Cutting sesquifulvalene into fragments: lower bounds in the Hubbard model

The molecule is C₁₂H₁₀, with the SMILES C1=CC=CC(=C2C=CC=C2)C=C1. Its 12 carbons, numbered in that order, have one π orbital each, and the 13 bonds are 1–2–…–10, 11–12, 1–12, 5–11 and 6–10. The Hamiltonian is H = −Σ tᵢⱼhᵢⱼ + U Σ nᵢ↑nᵢ↓, where hᵢⱼ = Σσ (c†ᵢσ cⱼσ + h.c.) hops along a bond. The hopping tᵢⱼ is 1.1 on 1–2, 3–4, 5–6, 7–8, 9–10 and 11–12, and 0.9 on the other bonds, with U = 8.

We bound E₀, the lowest energy of this finite lattice model with 12 π electrons, using interacting pieces of at most seven atoms.

Bounds are rounded outwards (lower ones down, upper ones up). Gaps and percentages come from the printed numbers.

From above, the best determinant found, which breaks spin symmetry with |n↑ − n↓| up to 0.96, gives −2.809 and a Lanczos vector of spin 0 over 853,776 determinants gives E₀ ≤ −4.261, with a hopping energy of −8.05. For a lower bound, put xᵢ = nᵢ − 1 and qᵢ = xᵢ²/2. Since Σxᵢ = 0, the on-site terms equal 8Σqᵢ, and any multiple μΣxᵢ can be subtracted. If H is cut into pieces, E₀ is at least the sum of their lowest eigenvalues, each taken over all electron numbers N and spins S (Anderson's bound).

Start with the stars (an atom and its neighbours). Each term is shared equally among those of the 12 pieces that contain it. Here μ = 0. Like pieces share a row.

piece | how many | N, S | energy ≥
−0.55h₁₂ − 0.45h₂₃ + (8/3)(q₁ + q₂ + q₃) | 6 | 3, 1/2 | −0.50961
−0.55h₃₄ − 0.45h₄₅ + (8/3)(q₃ + q₄) + 2q₅ | 4 | 3, 1/2 | −0.53037
−0.45(h₄₅ + h₅,₁₁) − 0.55h₅₆ + (8/3)(q₄ + q₁₁) + 2(q₅ + q₆) | 2 | 4, 1 | −0.73416

So E₀ ≥ −6×0.50961 − 4×0.53037 − 2×0.73416 = −6.64746. The pieces' ground states disagree: ⟨h₄₅⟩ is 0.67 in {4, 5, 6, 11} but 0.79 in {3, 4, 5} (the symmetry-averaged trial state has 0.33), and ⟨q₅⟩ is 0.036 in {3, 4, 5} but 0.108 in {4, 5, 6, 11} (the trial state has 0.046). Moving a little of a term to the piece where it contributes the higher energy raises the sum.

The next table tunes the shares, then adds a free-electron piece that spans the whole graph (its minimum is −Σ|one-electron levels|), and then lets overlapping pieces trade terms Sᵢ·Sⱼ, xᵢxⱼ and longer hops that cancel in the sum. Each entry has its own tuned μ. A linking piece is a bond that those rings miss, with its neighbours if that makes at most six.

pieces | how many | atoms in each | equal | tuned | free piece | trades | gap/hopping energy | seconds
bonds | 13 | 2 | −11.324 | −11.237 | −10.380 | −10.380 | 76% | 1.7
stars | 12 | 3–4 | −6.648 | −5.288 | −5.288 | −5.264 | 12% | 2.8
connected triples | 16 | 3 | −7.103 | −5.730 | −5.730 | −5.719 | 18% | 4.0
pentagons and heptagons with linking pieces | 3 | 5–7 | −5.295 | −4.419 | −4.419 | −4.377 | 1.4% | 100
connected sets of four | 22 | 4 | −6.783 | −4.981 | −4.981 | −4.698 | 5.4% | 16
bonds with all their neighbours | 13 | 4–6 | −6.327 | −4.869 | −4.869 | −4.617 | 4.4% | 22

For the pentagons and heptagons with linking pieces, the three steps remove 85%, 0% and 4% of the equal shares' gap.

Here is a whole certificate on the pentagons and heptagons with linking pieces, with the shares from the column “tuned” rounded. Here μ = −0.07. A piece's slack is its mean in the trial state less its bound.

piece | copies | N, S | energy ≥ | slack
−1.1(h₁₂ + h₃₄ + h₁₁,₁₂) − 0.9(h₁,₁₂ + h₂₃) − 0.53(h₄₅ + h₅,₁₁) + 8(q₁ + q₂ + q₃ + q₁₂) + 7.76(q₄ + q₁₁) − 0.1q₅ + 0.07(x₁ + x₂ + x₃ + x₁₂) + 0.06(x₄ + x₁₁) − 0.01x₅ | 1 | 8, 0 | −2.166 | 0.019
−0.37(h₄₅ + h₅,₁₁) − 1.1h₅₆ − 0.34(h₆₇ + h₆,₁₀) + 0.24(q₄ + q₁₁) + 8.1q₅ + 8.08q₆ + 0.15(q₇ + q₁₀) + 0.01(x₄ + x₁₁) + 0.08x₅ + 0.05x₆ | 1 | 6, 0 | −0.786 | 0.124
−0.56(h₆₇ + h₆,₁₀) − 1.1(h₇₈ + h₉,₁₀) − 0.9h₈₉ − 0.08q₆ + 7.85(q₇ + q₁₀) + 8(q₈ + q₉) + 0.02x₆ + 0.07(x₇ + x₈ + x₉ + x₁₀) | 1 | 4, 0 | −1.473 | 0.019

So E₀ ≥ −2.166 − 0.786 − 1.473 = −4.425. The slacks add up to 0.162, which is this certificate's gap up to rounding, and 77% of that lies in the piece on {4, 5, 6, 7, 10, 11}. The best entry in the table of all the cuts gives −4.377 ≤ E₀ ≤ −4.261.